# A lower bound for every wave function made of electron pairs in fixed orbitals: 8 electrons in 8 orbitals of ethanethiol with its C1–H6 bond stretched to 1.25 Å

Ethanethiol (C₂H₆S, SMILES CCS, with its heavy atoms numbered from the left), with its C1–H6 bond stretched from 1.09 to 1.25 Å. Bond lengths in Å: C1–C2 1.52; C2–S 1.83; C1–H4 1.09. We keep 8 electrons in 8 localized RHF/cc-pVDZ orbitals, and freeze the other 26. Filled in the mean field: 1 = σ(C1–C2), 2 = σ(C2–S), 3 = σ(C1–H4), 4 = σ(C1–H6). Empty: 5 = σ*(C2–S), 6 = σ*(C1–H6), 7 = σ*(C1–C2), 8 = σ*(C1–H4). Only h_pp and the Coulomb and exchange integrals are kept, as no others matter below.

H = Σ h_pq E_pq + ½ Σ (pq|rs) (E_pq E_rs − δ_qr E_ps), where E_pq = a†_p↑ a_q↑ + a†_p↓ a_q↓. It is defined by these rounded integrals, in units of 10 millihartree, with h_pq = h_qp and (pq|rs) = (qp|rs) = (rs|pq). Any others are zero.
h11 = −372, h22 = −293, h33 = −338, h44 = −319, h55 = −221, h66 = −259, h77 = −280, h88 = −252
(11|11) = 70, (11|22) = 38, (11|33) = 40, (11|44) = 38, (11|55) = 39, (11|66) = 40, (11|77) = 63, (11|88) = 41, (22|22) = 61, (22|33) = 23, (22|44) = 22, (22|55) = 52, (22|66) = 22, (22|77) = 38, (22|88) = 23, (33|33) = 70, (33|44) = 39, (33|55) = 23, (33|66) = 41, (33|77) = 41, (33|88) = 63, (44|44) = 63, (44|55) = 22, (44|66) = 59, (44|77) = 39, (44|88) = 39, (55|55) = 50, (55|66) = 22, (55|77) = 39, (55|88) = 23, (66|66) = 60, (66|77) = 41, (66|88) = 42, (77|77) = 62, (77|88) = 42, (88|88) = 63
(12|12) = 1, (13|13) = 2, (14|14) = 1, (15|15) = 2, (16|16) = 2, (17|17) = 15, (18|18) = 2, (25|25) = 13, (27|27) = 1, (34|34) = 2, (36|36) = 2, (37|37) = 2, (38|38) = 15, (46|46) = 15, (47|47) = 2, (48|48) = 2, (57|57) = 2, (67|67) = 2, (68|68) = 2, (78|78) = 2

Proved bounds are rounded outwards, the gaps between them come from the printed numbers, and a number after “at most” is rounded up. Means, estimates and other approximate numbers below are rounded one at a time, so a list of them can miss its exact total in the last digit, and one that shows as zero may just be small.

Let E be the lowest energy of 8 electrons among states in which each of these orbitals is either empty or doubly occupied (seniority zero). They include perfect pairing, the antisymmetrized geminal power and pair coupled cluster in these orbitals, so a lower bound on E limits the expectation value of H in any of those wave functions.

## Pairs as hard-core bosons

Let b_p = a_p↓ a_p↑ and N_p = b_p†b_p, which is 0 or 1. The b of different orbitals commute, and b_p b_p† = 1 − N_p. On these states
H = Σ_p (2 h_pp + (pp|pp)) N_p + Σ_{p<q} (4 (pp|qq) − 2 K_pq) N_p N_q + Σ_{p<q} K_pq (b_p†b_q + b_q†b_p),
with K_pq = (pq|pq). Count departures from the mean-field state Φ by x_i = 1 − N_i for its filled orbitals and x_a = N_a for its empty ones. Then the first two sums are
D = −1592 + 218 x1 + 195 x2 + 206 x3 + 185 x4 + 122 x5 + 152 x6 + 186 x7 + 185 x8 + 150 x1x2 + 156 x1x3 + 150 x1x4 − 152 x1x5 − 156 x1x6 − 222 x1x7 − 160 x1x8 + 92 x2x3 + 88 x2x4 − 182 x2x5 − 88 x2x6 − 150 x2x7 − 92 x2x8 + 152 x3x4 − 92 x3x5 − 160 x3x6 − 160 x3x7 − 222 x3x8 − 88 x4x5 − 206 x4x6 − 152 x4x7 − 152 x4x8 + 88 x5x6 + 152 x5x7 + 92 x5x8 + 160 x6x7 + 164 x6x8 + 164 x7x8

## A trial state

Moving a pair from i to a raises D by some Δ. If that were the only excitation, it would have the amplitude −t, with t = K/(Δ/2 + √(Δ²/4 + K²)), and would lower the energy by K t. These are the main ones. Of the twelve excitations with a nonzero K, we keep only the ten with the largest t.

| i → a | K | Δ | t | K t |
| --- | --- | --- | --- | --- |
| 1 → 5 | 2 | 188 | 0.011 | 0.02 |
| 1 → 6 | 2 | 214 | 0.009 | 0.02 |
| 1 → 7 | 15 | 182 | 0.082 | 1.23 |
| 2 → 5 | 13 | 135 | 0.095 | 1.24 |
| 3 → 6 | 2 | 198 | 0.010 | 0.02 |
| 3 → 7 | 2 | 232 | 0.009 | 0.02 |
| 3 → 8 | 15 | 169 | 0.088 | 1.32 |
| 4 → 6 | 15 | 131 | 0.113 | 1.70 |
| 4 → 7 | 2 | 219 | 0.009 | 0.02 |
| 4 → 8 | 2 | 218 | 0.009 | 0.02 |

Tuning the amplitudes numerically for the lowest energy gives
ψ = exp(−0.01 b5†b1 − 0.01 b6†b1 − 0.08 b7†b1 − 0.1 b5†b2 − 0.01 b6†b3 − 0.01 b7†b3 − 0.09 b8†b3 − 0.11 b6†b4 − 0.01 b7†b4 − 0.01 b8†b4) Φ.
Summing exactly over its 48 configurations gives ⟨x⟩ ≈ (0.007, 0.010, 0.008, 0.012, 0.010, 0.012, 0.007, 0.008). D has the mean −1586.457 and the hops −11.093, both rounded up, so E ≤ −1597.55.

## A nearly linear bound on D

The squares will need a positive multiple of each x, so first get rid of most of D's products. They are large, but they are nearly those of the square of the total charge. With y_i = −x_i and y_a = x_a, the sum Σ y is zero, so we may subtract (Σ λ_p y_p)(Σ y). That takes λ_p + λ_q from the coefficient of each y_p y_q, and λ_p from that of x_p, as x² = x. If every y_p y_q had the same coefficient, taking each λ to be half of it would remove them all. In general we tune the λ numerically for the best final bound, together with the bounds on the products that remain. That tuning allows the square of any combination of the b, or of the b†, and not only the simpler squares in the next section. Tuning the λ, with general squares and nothing rounded, reaches a lower bound of about −1598.87 (computed, not proved). With
λ = (91, 23, 69, 65, 23, 65, 95, 69),
D = −1592 + 127 x1 + 172 x2 + 137 x3 + 120 x4 + 99 x5 + 87 x6 + 91 x7 + 116 x8 + 36 x1x2 − 4 x1x3 − 6 x1x4 − 38 x1x5 − 36 x1x7 − 136 x2x5 − 32 x2x7 + 18 x3x4 − 26 x3x6 + 4 x3x7 − 84 x3x8 − 76 x4x6 + 8 x4x7 − 18 x4x8 + 34 x5x7 + 30 x6x8
Keep each positive product k_ia x_i x_a whose filled and empty orbitals are joined by a hop, and drop the other positive products. Bound each negative one by its own x, using x_p (1 − x_q) ≥ 0:
−4 x1x3 ≥ −4 x1, −6 x1x4 ≥ −5 x1 − x4, −38 x1x5 ≥ −26 x1 − 12 x5, −36 x1x7 ≥ −15 x1 − 21 x7, −136 x2x5 ≥ −99 x2 − 37 x5, −32 x2x7 ≥ −11 x2 − 21 x7, −26 x3x6 ≥ −26 x3, −84 x3x8 ≥ −36 x3 − 48 x8, −76 x4x6 ≥ −43 x4 − 33 x6, −18 x4x8 ≥ −18 x8
That leaves
D ≥ −1592 + 77 x1 + 62 x2 + 75 x3 + 76 x4 + 50 x5 + 54 x6 + 49 x7 + 50 x8 + 4 x3x7 + 8 x4x7

## Squares that vanish to first order

To first order in its amplitudes, a state like ψ is annihilated by B_i = b_i† + Σ_a t_ia b_a† and by B_a = b_a + Σ_i t_ia b_i. Subtract Σ z_p B_p†B_p from H. Subtract the square of b_i†b_a + t_ia too, with the weight k_ia, which uses up a kept product and costs k_ia t_ia². That removes the hop between i and a exactly if t_ia = K_ia/(z_i + z_a + k_ia). The squares of the B also contain z_p x_p + r_p (1 − x_p), where r_p = Σ_q z_q t_pq², which we round up, and the r are what lowers the bound. A hop c between two filled or two empty orbitals becomes a square when |c| (x_p + x_q) is added, so that is taken from the x too. The z should be as large as all this allows. Subtracting μ Σ y trades the filled orbitals' coefficients against the empty ones'. The numerically tuned value μ = −9 leaves room for
z = (65.5, 52.9, 63.3, 65.3, 57.8, 60.4, 53.7, 56.5)
B1 = b1† + (2/123.3) b5† + (2/125.9) b6† + (15/119.2) b7† + (2/122) b8†
B2 = b2† + (13/110.7) b5† + (1/106.6) b7†
B3 = b3† + (2/123.7) b6† + (2/121) b7† + (15/119.8) b8†
B4 = b4† + (15/125.7) b6† + (2/127) b7† + (2/121.8) b8†
B5 = b5 + (2/123.3) b1 + (13/110.7) b2
B6 = b6 + (2/125.9) b1 + (2/123.7) b3 + (15/125.7) b4
B7 = b7 + (15/119.2) b1 + (1/106.6) b2 + (2/121) b3 + (2/127) b4
B8 = b8 + (2/122) b1 + (15/119.8) b3 + (2/121.8) b4

The squares' cross terms also change the hops between two filled or two empty orbitals, to c = K_pq − Σ_s z_s t_ps t_qs. The table below adds up their unrounded sizes for each orbital, and rounds up. The c are about
0.83 for 1–2, 1.76 for 1–3, 0.76 for 1–4, −0.01 for 2–3, −0.01 for 2–4, 1.75 for 3–4, −0.02 for 5–6, 1.81 for 5–7, −0.02 for 5–8, 1.73 for 6–7, 1.73 for 6–8, 1.72 for 7–8

| orbital | coefficient of x, with μ | z | r | sizes of its leftover hops | what is left |
| --- | --- | --- | --- | --- | --- |
| 1 | 68 | 65.5 | 0.896 | 3.35 | 0.046 |
| 2 | 53 | 52.9 | 0.802 | 0.85 | 0.052 |
| 3 | 66 | 63.3 | 0.917 | 3.52 | 0.097 |
| 4 | 67 | 65.3 | 0.889 | 2.53 | 0.059 |
| 5 | 59 | 57.8 | 0.747 | 1.85 | 0.097 |
| 6 | 63 | 60.4 | 0.963 | 3.48 | 0.083 |
| 7 | 58 | 53.7 | 1.076 | 5.26 | 0.116 |
| 8 | 59 | 56.5 | 1.028 | 3.47 | 0.058 |

No leftover is negative. The terms k t² add up to at most 0.004. Hence E ≥ −1592 − 0.896 − 0.802 − 0.917 − 0.889 − 0.747 − 0.963 − 1.076 − 1.028 − 0.004 = −1599.322.

The lower bound is at most 1.78 below the upper bound. Evaluating each nonnegative part in ψ shows where that slack lies.

| part | slack |
| --- | --- |
| the squares for the filled orbitals | 0.28 |
| the squares for the empty orbitals | 0.24 |
| the squares for the leftover hops | 0.25 |
| the squares of the b_i†b_a + t | 0.00 |
| the products that were dropped or bounded | 1.00 |
| the leftover terms in x, and rounding | 0.01 |

## Putting the other hops to work

A hop K between two filled or two empty orbitals was paid for by the plain square of b_p + b_q or its adjoint, which doesn't vanish on ψ. Use the square of B_p + B_q instead. It pays for part of the main hops as well, and should win back up to about K Σ_s (t_ps + t_qs)².

| hop | K | estimated gain |
| --- | --- | --- |
| 1–2 | 1 | 0.04 |
| 1–3 | 2 | 0.08 |
| 1–4 | 1 | 0.04 |
| 3–4 | 2 | 0.08 |
| 5–7 | 2 | 0.07 |
| 6–7 | 2 | 0.08 |
| 6–8 | 2 | 0.08 |
| 7–8 | 2 | 0.08 |

Do this for 1–2, 1–3, 1–4, 3–4, 5–7, 6–7, 6–8 and 7–8. So subtract Σ Z_pq B_p†B_q, where the matrix Z has z on its diagonal and these K off it, and is positive definite. The amplitudes must now solve Σ_j Z_ij t_ja + Σ_b t_ib Z_ba + k_ia t_ia = K_ia, and r_p = Σ t_pq Z_qs t_sp. With μ = −6, take
z = (71.2, 56.5, 69.3, 70.3, 56.5, 60.4, 55.3, 56.4)
B1 = b1† + 0.0129 b5† + 0.0122 b6† + 0.1177 b7† + 0.0117 b8†
B2 = b2† + 0.1148 b5† − 0.0002 b6† + 0.0058 b7† − 0.0002 b8†
B3 = b3† − 0.0004 b5† + 0.0115 b6† + 0.0115 b7† + 0.1186 b8†
B4 = b4† − 0.0003 b5† + 0.1141 b6† + 0.012 b7† + 0.0118 b8†
B5 = b5 + 0.0129 b1 + 0.1148 b2 − 0.0004 b3 − 0.0003 b4
B6 = b6 + 0.0122 b1 − 0.0002 b2 + 0.0115 b3 + 0.1141 b4
B7 = b7 + 0.1177 b1 + 0.0058 b2 + 0.0115 b3 + 0.012 b4
B8 = b8 + 0.0117 b1 − 0.0002 b2 + 0.1186 b3 + 0.0118 b4

The squares' cross terms also change the hops between two filled or two empty orbitals, to c = K_pq − Z_pq − Σ t_ps Z_su t_uq. The table below adds up their unrounded sizes for each orbital, and rounds up. The c are about
−0.15 for 1–2, −0.20 for 1–3, −0.20 for 1–4, 0.00 for 2–3, 0.00 for 2–4, −0.20 for 3–4, −0.01 for 5–6, −0.16 for 5–7, −0.01 for 5–8, −0.23 for 6–7, −0.23 for 6–8, −0.24 for 7–8

| orbital | coefficient of x, with μ | z | r | sizes of its leftover hops | what is left |
| --- | --- | --- | --- | --- | --- |
| 1 | 71 | 71.2 | 0.811 | 0.55 | 0.061 |
| 2 | 56 | 56.5 | 0.75 | 0.16 | 0.09 |
| 3 | 69 | 69.3 | 0.821 | 0.4 | 0.121 |
| 4 | 70 | 70.3 | 0.814 | 0.41 | 0.104 |
| 5 | 56 | 56.5 | 0.76 | 0.18 | 0.08 |
| 6 | 60 | 60.4 | 0.944 | 0.47 | 0.074 |
| 7 | 55 | 55.3 | 1.018 | 0.63 | 0.088 |
| 8 | 56 | 56.4 | 1.006 | 0.48 | 0.126 |

No leftover is negative. Rounding the amplitudes leaves hops between filled and empty orbitals whose sizes add up to at most 0.044. The terms k t² add up to at most 0.002. Hence E ≥ −1592 − 0.811 − 0.75 − 0.821 − 0.814 − 0.76 − 0.944 − 1.018 − 1.006 − 0.044 − 0.002 = −1598.97.

The lower bound is at most 1.42 below the upper bound. Evaluating each nonnegative part in ψ shows where that slack lies.

| part | slack |
| --- | --- |
| the squares for the filled orbitals | 0.19 |
| the squares for the empty orbitals | 0.15 |
| the squares for the leftover hops | 0.02 |
| the squares of the b_i†b_a + t | 0.00 |
| the products that were dropped or bounded | 1.00 |
| the leftover terms in x, and rounding | 0.06 |

## Testing a natural-orbital functional

Piris's functional PNOF7 prescribes the means of x_p x_q and b_p†b_q directly, without a wave function. Pair the orbitals as 1–7, 2–5, 3–8 and 4–6, and let φ_p = √(⟨x_p⟩(1 − ⟨x_p⟩)). The two orbitals of a pair are excited together, with ⟨b_i†b_a⟩ = −φ_i. Orbitals of different pairs are excited independently, and yet have ⟨b_p†b_q⟩ = −φ_p φ_q. With ⟨x⟩ = 0.009, 0.01, 0.009 and 0.015 for the pairs, which is near its minimum, and 0 for any other orbital, its energy is about −1598.03. That is above the proved bound, so this test doesn't rule these means out.

## Result

So −1598.97 ≤ E ≤ −1597.55 is proved for this Hamiltonian. The window is 1.42 wide (about 14 millihartree), against the 5.55 by which the upper bound lies below the mean-field determinant. Diagonalizing in floating point gives E ≈ −1597.58, which isn't part of the proof.

# The same method for 8 electrons in 8 orbitals of ethanethiol with its C1–H6 bond stretched to 1.80 Å

Ethanethiol (C₂H₆S, SMILES CCS, with its heavy atoms numbered from the left), with its C1–H6 bond stretched from 1.09 to 1.80 Å. Bond lengths in Å: C1–C2 1.52; C2–S 1.83; C1–H4 1.09. We keep 8 electrons in 8 localized RHF/cc-pVDZ orbitals, and freeze the other 26. Filled in the mean field: 1 = σ(C1–C2), 2 = σ(C2–S), 3 = σ(C1–H4), 4 = σ(C1–H6). Empty: 5 = σ*(C2–S), 6 = σ*(C1–H6), 7 = σ*(C1–C2), 8 = σ*(C1–H4). Only h_pp and the Coulomb and exchange integrals are kept, as no others matter below.

H = Σ h_pq E_pq + ½ Σ (pq|rs) (E_pq E_rs − δ_qr E_ps), where E_pq = a†_p↑ a_q↑ + a†_p↓ a_q↓. It is defined by these rounded integrals, in units of 10 millihartree, with h_pq = h_qp and (pq|rs) = (qp|rs) = (rs|pq). Any others are zero.
h11 = −366, h22 = −291, h33 = −332, h44 = −264, h55 = −218, h66 = −257, h77 = −271, h88 = −242
(11|11) = 71, (11|22) = 38, (11|33) = 41, (11|44) = 33, (11|55) = 38, (11|66) = 39, (11|77) = 63, (11|88) = 41, (22|22) = 61, (22|33) = 23, (22|44) = 21, (22|55) = 52, (22|66) = 22, (22|77) = 38, (22|88) = 23, (33|33) = 71, (33|44) = 34, (33|55) = 23, (33|66) = 39, (33|77) = 41, (33|88) = 64, (44|44) = 49, (44|55) = 20, (44|66) = 49, (44|77) = 33, (44|88) = 33, (55|55) = 50, (55|66) = 22, (55|77) = 39, (55|88) = 22, (66|66) = 53, (66|77) = 39, (66|88) = 39, (77|77) = 62, (77|88) = 41, (88|88) = 63
(12|12) = 1, (13|13) = 2, (14|14) = 1, (15|15) = 2, (16|16) = 2, (17|17) = 15, (18|18) = 2, (25|25) = 13, (27|27) = 1, (34|34) = 1, (36|36) = 2, (37|37) = 2, (38|38) = 15, (46|46) = 16, (47|47) = 1, (48|48) = 1, (57|57) = 2, (67|67) = 2, (68|68) = 2, (78|78) = 2

Let E be the lowest energy of 8 electrons among states in which each of these orbitals is either empty or doubly occupied (seniority zero).

## Pairs as hard-core bosons

On these states
H = Σ_p (2 h_pp + (pp|pp)) N_p + Σ_{p<q} (4 (pp|qq) − 2 K_pq) N_p N_q + Σ_{p<q} K_pq (b_p†b_q + b_q†b_p),
with K_pq = (pq|pq). Count departures from the mean-field state Φ by x_i = 1 − N_i for its filled orbitals and x_a = N_a for its empty ones. Then the first two sums are
D = −1504 + 221 x1 + 195 x2 + 207 x3 + 131 x4 + 116 x5 + 95 x6 + 182 x7 + 187 x8 + 150 x1x2 + 160 x1x3 + 130 x1x4 − 148 x1x5 − 152 x1x6 − 222 x1x7 − 160 x1x8 + 92 x2x3 + 84 x2x4 − 182 x2x5 − 88 x2x6 − 150 x2x7 − 92 x2x8 + 134 x3x4 − 92 x3x5 − 152 x3x6 − 160 x3x7 − 226 x3x8 − 80 x4x5 − 164 x4x6 − 130 x4x7 − 130 x4x8 + 88 x5x6 + 152 x5x7 + 88 x5x8 + 152 x6x7 + 152 x6x8 + 160 x7x8

## A trial state

Of the twelve excitations with a nonzero K, we keep only the ten with the largest t.

| i → a | K | Δ | t | K t |
| --- | --- | --- | --- | --- |
| 1 → 5 | 2 | 189 | 0.011 | 0.02 |
| 1 → 6 | 2 | 164 | 0.012 | 0.02 |
| 1 → 7 | 15 | 181 | 0.082 | 1.23 |
| 1 → 8 | 2 | 248 | 0.008 | 0.02 |
| 2 → 5 | 13 | 129 | 0.100 | 1.30 |
| 3 → 6 | 2 | 150 | 0.013 | 0.03 |
| 3 → 7 | 2 | 229 | 0.009 | 0.02 |
| 3 → 8 | 15 | 168 | 0.0886 | 1.33 |
| 4 → 6 | 16 | 62 | 0.243 | 3.89 |
| 4 → 7 | 1 | 183 | 0.005 | 0.01 |

Tuning the amplitudes numerically for the lowest energy gives
ψ = exp(−0.01 b5†b1 − 0.01 b6†b1 − 0.08 b7†b1 − 0.01 b8†b1 − 0.1 b5†b2 − 0.01 b6†b3 − 0.01 b7†b3 − 0.09 b8†b3 − 0.24 b6†b4) Φ.
Summing exactly over its 39 configurations gives ⟨x⟩ ≈ (0.007, 0.010, 0.008, 0.054, 0.010, 0.055, 0.006, 0.008). D has the mean −1496.747 and the hops −15.056, both rounded up, so E ≤ −1511.80.

## A nearly linear bound on D

With y_i = −x_i and y_a = x_a, the sum Σ y is zero, so we may subtract (Σ λ_p y_p)(Σ y). Tuning the λ, with general squares and nothing rounded, reaches a lower bound of about −1513.05 (computed, not proved). With
λ = (96, 28, 64, 56, 28, 60, 96, 64),
D = −1504 + 125 x1 + 167 x2 + 143 x3 + 75 x4 + 88 x5 + 35 x6 + 86 x7 + 123 x8 + 26 x1x2 − 22 x1x4 − 24 x1x5 + 4 x1x6 − 30 x1x7 − 126 x2x5 − 26 x2x7 + 14 x3x4 − 28 x3x6 − 98 x3x8 + 4 x4x5 − 48 x4x6 + 22 x4x7 − 10 x4x8 + 28 x5x7 − 4 x5x8 − 4 x6x7 + 28 x6x8
Keep each positive product k_ia x_i x_a whose filled and empty orbitals are joined by a hop, and drop the other positive products. Bound each negative one by its own x, using x_p (1 − x_q) ≥ 0:
−22 x1x4 ≥ −22 x1, −24 x1x5 ≥ −9 x1 − 15 x5, −30 x1x7 ≥ −30 x7, −126 x2x5 ≥ −126 x2, −26 x2x7 ≥ −5 x2 − 21 x7, −28 x3x6 ≥ −28 x3, −98 x3x8 ≥ −21 x3 − 77 x8, −48 x4x6 ≥ −48 x4, −10 x4x8 ≥ −10 x8, −4 x5x8 ≥ −4 x8, −4 x6x7 ≥ −4 x7
That leaves
D ≥ −1504 + 94 x1 + 36 x2 + 94 x3 + 27 x4 + 73 x5 + 35 x6 + 31 x7 + 32 x8 + 4 x1x6 + 22 x4x7

## Squares that vanish to first order

Subtract Σ z_p B_p†B_p from H. Subtract the square of b_i†b_a + t_ia too, with the weight k_ia, which uses up a kept product and costs k_ia t_ia². That removes the hop between i and a exactly if t_ia = K_ia/(z_i + z_a + k_ia). The numerically tuned value μ = 0 leaves room for
z = (90.9, 36.1, 91.7, 27.6, 71.6, 33.5, 27.3, 30)
B1 = b1† + (2/162.5) b5† + (2/128.4) b6† + (15/118.2) b7† + (2/120.9) b8†
B2 = b2† + (13/107.7) b5† + (1/63.4) b7†
B3 = b3† + (2/125.2) b6† + (2/119) b7† + (15/121.7) b8†
B4 = b4† + (16/61.1) b6† + (1/76.9) b7† + (1/57.6) b8†
B5 = b5 + (2/162.5) b1 + (13/107.7) b2
B6 = b6 + (2/128.4) b1 + (2/125.2) b3 + (16/61.1) b4
B7 = b7 + (15/118.2) b1 + (1/63.4) b2 + (2/119) b3 + (1/76.9) b4
B8 = b8 + (2/120.9) b1 + (15/121.7) b3 + (1/57.6) b4

The squares' cross terms also change the hops between two filled or two empty orbitals, to c = K_pq − Σ_s z_s t_ps t_qs. The table below adds up their unrounded sizes for each orbital, and rounds up. The c are about
0.84 for 1–2, 1.87 for 1–3, 0.81 for 1–4, −0.01 for 2–3, −0.01 for 2–4, 0.79 for 3–4, −0.02 for 5–6, 1.79 for 5–7, −0.02 for 5–8, 1.70 for 6–7, 1.67 for 6–8, 1.61 for 7–8

| orbital | coefficient of x, with μ | z | r | sizes of its leftover hops | what is left |
| --- | --- | --- | --- | --- | --- |
| 1 | 94 | 90.9 | 0.467 | 3.53 | 0.037 |
| 2 | 36 | 36.1 | 1.05 | 0.86 | 0.09 |
| 3 | 94 | 91.7 | 0.473 | 2.67 | 0.103 |
| 4 | 27 | 27.6 | 2.311 | 1.61 | 0.101 |
| 5 | 73 | 71.6 | 0.54 | 1.83 | 0.11 |
| 6 | 35 | 33.5 | 1.939 | 3.39 | 0.049 |
| 7 | 31 | 27.3 | 1.504 | 5.11 | 0.094 |
| 8 | 32 | 30 | 1.427 | 3.31 | 0.117 |

No leftover is negative. The terms k t² add up to at most 0.005. Hence E ≥ −1504 − 0.467 − 1.05 − 0.473 − 2.311 − 0.54 − 1.939 − 1.504 − 1.427 − 0.005 = −1513.716.

The lower bound is at most 1.92 below the upper bound.

| part | slack |
| --- | --- |
| the squares for the filled orbitals | 0.37 |
| the squares for the empty orbitals | 0.17 |
| the squares for the leftover hops | 0.43 |
| the squares of the b_i†b_a + t | 0.01 |
| the products that were dropped or bounded | 0.92 |
| the leftover terms in x, and rounding | 0.02 |

## Putting the other hops to work

A hop K between two filled or two empty orbitals was paid for by the plain square of b_p + b_q or its adjoint, which doesn't vanish on ψ. Use the square of B_p + B_q instead.

| hop | K | estimated gain |
| --- | --- | --- |
| 1–2 | 1 | 0.04 |
| 1–3 | 2 | 0.08 |
| 1–4 | 1 | 0.10 |
| 3–4 | 1 | 0.10 |
| 5–7 | 2 | 0.08 |
| 6–7 | 2 | 0.19 |
| 6–8 | 2 | 0.20 |
| 7–8 | 2 | 0.08 |

Do this for 1–2, 1–3, 1–4, 3–4, 5–7, 6–7, 6–8 and 7–8. So subtract Σ Z_pq B_p†B_q, where the matrix Z has z on its diagonal and these K off it, and is positive definite. The amplitudes must now solve Σ_j Z_ij t_ja + Σ_b t_ib Z_ba + k_ia t_ia = K_ia, and r_p = Σ t_pq Z_qs t_sp. With μ = 2, take
z = (95.9, 38.8, 96, 30.6, 71.3, 34.4, 29.6, 30.7)
B1 = b1† + 0.0098 b5† + 0.011 b6† + 0.1187 b7† + 0.0118 b8†
B2 = b2† + 0.1178 b5† − 0.0004 b6† + 0.0095 b7† − 0.0004 b8†
B3 = b3† − 0.0003 b5† + 0.0113 b6† + 0.0119 b7† + 0.1178 b8†
B4 = b4† − 0.0002 b5† + 0.2455 b6† + 0.0045 b7† + 0.006 b8†
B5 = b5 + 0.0098 b1 + 0.1178 b2 − 0.0003 b3 − 0.0002 b4
B6 = b6 + 0.011 b1 − 0.0004 b2 + 0.0113 b3 + 0.2455 b4
B7 = b7 + 0.1187 b1 + 0.0095 b2 + 0.0119 b3 + 0.0045 b4
B8 = b8 + 0.0118 b1 − 0.0004 b2 + 0.1178 b3 + 0.006 b4

The squares' cross terms also change the hops between two filled or two empty orbitals, to c = K_pq − Z_pq − Σ t_ps Z_su t_uq. The table below adds up their unrounded sizes for each orbital, and rounds up. The c are about
−0.14 for 1–2, −0.12 for 1–3, −0.18 for 1–4, 0.00 for 2–3, 0.00 for 2–4, −0.18 for 3–4, −0.01 for 5–6, −0.17 for 5–7, −0.01 for 5–8, −0.21 for 6–7, −0.22 for 6–8, −0.30 for 7–8

| orbital | coefficient of x, with μ | z | r | sizes of its leftover hops | what is left |
| --- | --- | --- | --- | --- | --- |
| 1 | 96 | 95.9 | 0.449 | 0.45 | 0.099 |
| 2 | 38 | 38.8 | 0.997 | 0.15 | 0.047 |
| 3 | 96 | 96 | 0.447 | 0.32 | 0.127 |
| 4 | 29 | 30.6 | 2.086 | 0.37 | 0.116 |
| 5 | 71 | 71.3 | 0.55 | 0.19 | 0.06 |
| 6 | 33 | 34.4 | 1.88 | 0.44 | 0.04 |
| 7 | 29 | 29.6 | 1.378 | 0.68 | 0.098 |
| 8 | 30 | 30.7 | 1.354 | 0.53 | 0.124 |

No leftover is negative. Rounding the amplitudes leaves hops between filled and empty orbitals whose sizes add up to at most 0.048. The terms k t² add up to at most 0.001. Hence E ≥ −1504 − 0.449 − 0.997 − 0.447 − 2.086 − 0.55 − 1.88 − 1.378 − 1.354 − 0.048 − 0.001 = −1513.19.

The lower bound is at most 1.39 below the upper bound.

| part | slack |
| --- | --- |
| the squares for the filled orbitals | 0.24 |
| the squares for the empty orbitals | 0.10 |
| the squares for the leftover hops | 0.06 |
| the squares of the b_i†b_a + t | 0.01 |
| the products that were dropped or bounded | 0.92 |
| the leftover terms in x, and rounding | 0.07 |
| rounding of the total and of the rows above | −0.01 |

## Testing a natural-orbital functional

Piris's functional PNOF7 prescribes the means of x_p x_q and b_p†b_q directly, without a wave function. Pair the orbitals as 1–7, 2–5, 3–8 and 4–6, and let φ_p = √(⟨x_p⟩(1 − ⟨x_p⟩)). With ⟨x⟩ = 0.009, 0.011, 0.01 and 0.063 for the pairs, which is near its minimum, and 0 for any other orbital, its energy is about −1512.50. That is above the proved bound, so this test doesn't rule these means out.

## Result

So −1513.19 ≤ E ≤ −1511.80 is proved for this Hamiltonian. The window is 1.39 wide (about 14 millihartree), against the 7.8 by which the upper bound lies below the mean-field determinant. Diagonalizing in floating point gives E ≈ −1511.81, which isn't part of the proof.

# The same method for 8 electrons in 8 orbitals of ethanethiol with its C1–H6 bond stretched to 2.65 Å

Ethanethiol (C₂H₆S, SMILES CCS, with its heavy atoms numbered from the left), with its C1–H6 bond stretched from 1.09 to 2.65 Å. Bond lengths in Å: C1–C2 1.52; C2–S 1.83; C1–H4 1.09. We keep 8 electrons in 8 localized RHF/cc-pVDZ orbitals, and freeze the other 26. Filled in the mean field: 1 = σ(C1–C2), 2 = σ(C2–S), 3 = σ(C1–H4), 4 = σ(C1–H6). Empty: 5 = σ*(C2–S), 6 = σ*(C1–H6), 7 = σ*(C1–C2), 8 = σ*(C1–H4). Only h_pp and the Coulomb and exchange integrals are kept, as no others matter below.

H = Σ h_pq E_pq + ½ Σ (pq|rs) (E_pq E_rs − δ_qr E_ps), where E_pq = a†_p↑ a_q↑ + a†_p↓ a_q↓. It is defined by these rounded integrals, in units of 10 millihartree, with h_pq = h_qp and (pq|rs) = (qp|rs) = (rs|pq). Any others are zero.
h11 = −358, h22 = −288, h33 = −326, h44 = −216, h55 = −213, h66 = −248, h77 = −263, h88 = −234
(11|11) = 71, (11|22) = 38, (11|33) = 41, (11|44) = 28, (11|55) = 38, (11|66) = 38, (11|77) = 63, (11|88) = 41, (22|22) = 61, (22|33) = 23, (22|44) = 18, (22|55) = 52, (22|66) = 22, (22|77) = 39, (22|88) = 23, (33|33) = 71, (33|44) = 28, (33|55) = 23, (33|66) = 39, (33|77) = 41, (33|88) = 64, (44|44) = 39, (44|55) = 18, (44|66) = 39, (44|77) = 27, (44|88) = 27, (55|55) = 50, (55|66) = 21, (55|77) = 39, (55|88) = 22, (66|66) = 46, (66|77) = 38, (66|88) = 38, (77|77) = 62, (77|88) = 41, (88|88) = 63
(12|12) = 1, (13|13) = 2, (14|14) = 1, (15|15) = 2, (16|16) = 2, (17|17) = 15, (18|18) = 2, (25|25) = 13, (27|27) = 2, (34|34) = 1, (36|36) = 3, (37|37) = 2, (38|38) = 15, (46|46) = 16, (47|47) = 1, (48|48) = 1, (57|57) = 2, (67|67) = 2, (68|68) = 2, (78|78) = 2

Let E be the lowest energy of 8 electrons among states in which each of these orbitals is either empty or doubly occupied (seniority zero).

## Pairs as hard-core bosons

On these states
H = Σ_p (2 h_pp + (pp|pp)) N_p + Σ_{p<q} (4 (pp|qq) − 2 K_pq) N_p N_q + Σ_{p<q} K_pq (b_p†b_q + b_q†b_p),
with K_pq = (pq|pq). Count departures from the mean-field state Φ by x_i = 1 − N_i for its filled orbitals and x_a = N_a for its empty ones. Then the first two sums are
D = −1440 + 225 x1 + 201 x2 + 219 x3 + 101 x4 + 118 x5 + 60 x6 + 176 x7 + 179 x8 + 150 x1x2 + 160 x1x3 + 110 x1x4 − 148 x1x5 − 148 x1x6 − 222 x1x7 − 160 x1x8 + 92 x2x3 + 72 x2x4 − 182 x2x5 − 88 x2x6 − 152 x2x7 − 92 x2x8 + 110 x3x4 − 92 x3x5 − 150 x3x6 − 160 x3x7 − 226 x3x8 − 72 x4x5 − 124 x4x6 − 106 x4x7 − 106 x4x8 + 84 x5x6 + 152 x5x7 + 88 x5x8 + 148 x6x7 + 148 x6x8 + 160 x7x8

## A trial state

Of the twelve excitations with a nonzero K, we keep only the ten with the largest t.

| i → a | K | Δ | t | K t |
| --- | --- | --- | --- | --- |
| 1 → 5 | 2 | 195 | 0.010 | 0.02 |
| 1 → 6 | 2 | 137 | 0.015 | 0.03 |
| 1 → 7 | 15 | 179 | 0.083 | 1.25 |
| 1 → 8 | 2 | 244 | 0.008 | 0.02 |
| 2 → 5 | 13 | 137 | 0.094 | 1.22 |
| 2 → 7 | 2 | 225 | 0.009 | 0.02 |
| 3 → 6 | 3 | 129 | 0.023 | 0.07 |
| 3 → 7 | 2 | 235 | 0.009 | 0.02 |
| 3 → 8 | 15 | 172 | 0.0866 | 1.30 |
| 4 → 6 | 16 | 37 | 0.3724 | 5.96 |

Tuning the amplitudes numerically for the lowest energy gives
ψ = exp(−0.01 b5†b1 − 0.01 b6†b1 − 0.08 b7†b1 − 0.01 b8†b1 − 0.09 b5†b2 − 0.01 b7†b2 − 0.02 b6†b3 − 0.01 b7†b3 − 0.09 b8†b3 − 0.37 b6†b4) Φ.
Summing exactly over its 48 configurations gives ⟨x⟩ ≈ (0.007, 0.008, 0.008, 0.120, 0.008, 0.121, 0.007, 0.008). D has the mean −1431.779 and the hops −18.038, both rounded up, so E ≤ −1449.81.

## A nearly linear bound on D

With y_i = −x_i and y_a = x_a, the sum Σ y is zero, so we may subtract (Σ λ_p y_p)(Σ y). Tuning the λ, with general squares and nothing rounded, reaches a lower bound of about −1451.09 (computed, not proved). With
λ = (95, 33, 65, 39, 33, 55, 95, 65),
D = −1440 + 130 x1 + 168 x2 + 154 x3 + 62 x4 + 85 x5 + 5 x6 + 81 x7 + 114 x8 + 22 x1x2 − 24 x1x4 − 20 x1x5 + 2 x1x6 − 32 x1x7 − 6 x2x3 − 116 x2x5 − 24 x2x7 + 6 x2x8 + 6 x3x4 + 6 x3x5 − 30 x3x6 − 96 x3x8 − 30 x4x6 + 28 x4x7 − 2 x4x8 − 4 x5x6 + 24 x5x7 − 10 x5x8 − 2 x6x7 + 28 x6x8
Keep each positive product k_ia x_i x_a whose filled and empty orbitals are joined by a hop, and drop the other positive products. Bound each negative one by its own x, using x_p (1 − x_q) ≥ 0:
−24 x1x4 ≥ −24 x1, −20 x1x5 ≥ −20 x5, −32 x1x7 ≥ −32 x7, −6 x2x3 ≥ −3 x2 − 3 x3, −116 x2x5 ≥ −69 x2 − 47 x5, −24 x2x7 ≥ −24 x7, −30 x3x6 ≥ −30 x3, −96 x3x8 ≥ −96 x8, −30 x4x6 ≥ −30 x4, −2 x4x8 ≥ −2 x8, −4 x5x6 ≥ −4 x5, −10 x5x8 ≥ −10 x8, −2 x6x7 ≥ −2 x7
That leaves
D ≥ −1440 + 106 x1 + 96 x2 + 121 x3 + 32 x4 + 14 x5 + 5 x6 + 23 x7 + 6 x8 + 2 x1x6 + 28 x4x7

## Squares that vanish to first order

Subtract Σ z_p B_p†B_p from H. Subtract the square of b_i†b_a + t_ia too, with the weight k_ia, which uses up a kept product and costs k_ia t_ia². That removes the hop between i and a exactly if t_ia = K_ia/(z_i + z_a + k_ia). The numerically tuned value μ = −15 leaves room for
z = (87.9, 80.4, 103.6, 18.8, 28.4, 20, 34.3, 19.4)
B1 = b1† + (2/116.3) b5† + (2/109.9) b6† + (15/122.2) b7† + (2/107.3) b8†
B2 = b2† + (13/108.8) b5† + (2/114.7) b7†
B3 = b3† + (3/123.6) b6† + (2/137.9) b7† + (15/123) b8†
B4 = b4† + (16/38.8) b6† + (1/81.1) b7† + (1/38.2) b8†
B5 = b5 + (2/116.3) b1 + (13/108.8) b2
B6 = b6 + (2/109.9) b1 + (3/123.6) b3 + (16/38.8) b4
B7 = b7 + (15/122.2) b1 + (2/114.7) b2 + (2/137.9) b3 + (1/81.1) b4
B8 = b8 + (2/107.3) b1 + (15/123) b3 + (1/38.2) b4

The squares' cross terms also change the hops between two filled or two empty orbitals, to c = K_pq − Σ_s z_s t_ps t_qs. The table below adds up their unrounded sizes for each orbital, and rounds up. The c are about
0.87 for 1–2, 1.89 for 1–3, 0.79 for 1–4, −0.01 for 2–3, −0.01 for 2–4, 0.73 for 3–4, −0.03 for 5–6, 1.65 for 5–7, −0.03 for 5–8, 1.67 for 6–7, 1.46 for 6–8, 1.61 for 7–8

| orbital | coefficient of x, with μ | z | r | sizes of its leftover hops | what is left |
| --- | --- | --- | --- | --- | --- |
| 1 | 91 | 87.9 | 0.539 | 3.55 | 0.089 |
| 2 | 81 | 80.4 | 0.416 | 0.89 | 0.126 |
| 3 | 106 | 103.6 | 0.308 | 2.63 | 0.078 |
| 4 | 17 | 18.8 | 3.42 | 1.53 | 0.09 |
| 5 | 29 | 28.4 | 1.174 | 1.71 | 0.064 |
| 6 | 20 | 20 | 3.288 | 3.16 | 0.128 |
| 7 | 38 | 34.3 | 1.374 | 4.93 | 0.144 |
| 8 | 21 | 19.4 | 1.585 | 3.1 | 0.085 |

No leftover is negative. The terms k t² add up to at most 0.005. Hence E ≥ −1440 − 0.539 − 0.416 − 0.308 − 3.42 − 1.174 − 3.288 − 1.374 − 1.585 − 0.005 = −1452.109.

The lower bound is at most 2.30 below the upper bound.

| part | slack |
| --- | --- |
| the squares for the filled orbitals | 0.41 |
| the squares for the empty orbitals | 0.17 |
| the squares for the leftover hops | 0.73 |
| the squares of the b_i†b_a + t | 0.03 |
| the products that were dropped or bounded | 0.92 |
| the leftover terms in x, and rounding | 0.04 |

## Putting the other hops to work

A hop K between two filled or two empty orbitals was paid for by the plain square of b_p + b_q or its adjoint, which doesn't vanish on ψ. Use the square of B_p + B_q instead.

| hop | K | estimated gain |
| --- | --- | --- |
| 1–2 | 1 | 0.04 |
| 1–3 | 2 | 0.08 |
| 1–4 | 1 | 0.21 |
| 3–4 | 1 | 0.21 |
| 5–7 | 2 | 0.08 |
| 6–7 | 2 | 0.40 |
| 6–8 | 2 | 0.43 |
| 7–8 | 2 | 0.08 |

Do this for 1–2, 1–3, 1–4, 3–4, 5–7, 6–7, 6–8 and 7–8. So subtract Σ Z_pq B_p†B_q, where the matrix Z has z on its diagonal and these K off it, and is positive definite. The amplitudes must now solve Σ_j Z_ij t_ja + Σ_b t_ib Z_ba + k_ia t_ia = K_ia, and r_p = Σ t_pq Z_qs t_sp. With μ = −14, take
z = (92, 82.2, 106.8, 20.5, 28.7, 21.4, 37.4, 20.8)
B1 = b1† + 0.0137 b5† + 0.0115 b6† + 0.115 b7† + 0.0134 b8†
B2 = b2† + 0.1168 b5† − 0.0004 b6† + 0.0138 b7† − 0.0004 b8†
B3 = b3† − 0.0004 b5† + 0.0183 b6† + 0.0104 b7† + 0.1169 b8†
B4 = b4† − 0.0003 b5† + 0.381 b6† + 0.0013 b7† + 0.0025 b8†
B5 = b5 + 0.0137 b1 + 0.1168 b2 − 0.0004 b3 − 0.0003 b4
B6 = b6 + 0.0115 b1 − 0.0004 b2 + 0.0183 b3 + 0.381 b4
B7 = b7 + 0.115 b1 + 0.0138 b2 + 0.0104 b3 + 0.0013 b4
B8 = b8 + 0.0134 b1 − 0.0004 b2 + 0.1169 b3 + 0.0025 b4

The squares' cross terms also change the hops between two filled or two empty orbitals, to c = K_pq − Z_pq − Σ t_ps Z_su t_uq. The table below adds up their unrounded sizes for each orbital, and rounds up. The c are about
−0.13 for 1–2, −0.12 for 1–3, −0.20 for 1–4, −0.01 for 2–3, −0.01 for 2–4, −0.25 for 3–4, −0.01 for 5–6, −0.29 for 5–7, −0.01 for 5–8, −0.20 for 6–7, −0.32 for 6–8, −0.30 for 7–8

| orbital | coefficient of x, with μ | z | r | sizes of its leftover hops | what is left |
| --- | --- | --- | --- | --- | --- |
| 1 | 92 | 92 | 0.525 | 0.45 | 0.075 |
| 2 | 82 | 82.2 | 0.406 | 0.15 | 0.056 |
| 3 | 107 | 106.8 | 0.31 | 0.38 | 0.13 |
| 4 | 18 | 20.5 | 3.113 | 0.46 | 0.153 |
| 5 | 28 | 28.7 | 1.142 | 0.32 | 0.122 |
| 6 | 19 | 21.4 | 3.048 | 0.54 | 0.108 |
| 7 | 37 | 37.4 | 1.253 | 0.8 | 0.053 |
| 8 | 20 | 20.8 | 1.484 | 0.63 | 0.054 |

No leftover is negative. Rounding the amplitudes leaves hops between filled and empty orbitals whose sizes add up to at most 0.043. The terms k t² add up to at most 0.001. Hence E ≥ −1440 − 0.525 − 0.406 − 0.31 − 3.113 − 1.142 − 3.048 − 1.253 − 1.484 − 0.043 − 0.001 = −1451.325.

The lower bound is at most 1.52 below the upper bound.

| part | slack |
| --- | --- |
| the squares for the filled orbitals | 0.26 |
| the squares for the empty orbitals | 0.09 |
| the squares for the leftover hops | 0.13 |
| the squares of the b_i†b_a + t | 0.02 |
| the products that were dropped or bounded | 0.92 |
| the leftover terms in x, and rounding | 0.08 |
| rounding of the total and of the rows above | 0.02 |

## Testing a natural-orbital functional

Piris's functional PNOF7 prescribes the means of x_p x_q and b_p†b_q directly, without a wave function. Pair the orbitals as 1–7, 2–5, 3–8 and 4–6, and let φ_p = √(⟨x_p⟩(1 − ⟨x_p⟩)). With ⟨x⟩ = 0.01, 0.01, 0.011 and 0.135 for the pairs, which is near its minimum, and 0 for any other orbital, its energy is about −1450.80. That is above the proved bound, so this test doesn't rule these means out.

## Result

So, rounding outwards, −1451.33 ≤ E ≤ −1449.81 is proved for this Hamiltonian. The window is 1.52 wide (about 15 millihartree), against the 9.81 by which the upper bound lies below the mean-field determinant. Diagonalizing in floating point gives E ≈ −1449.83, which isn't part of the proof.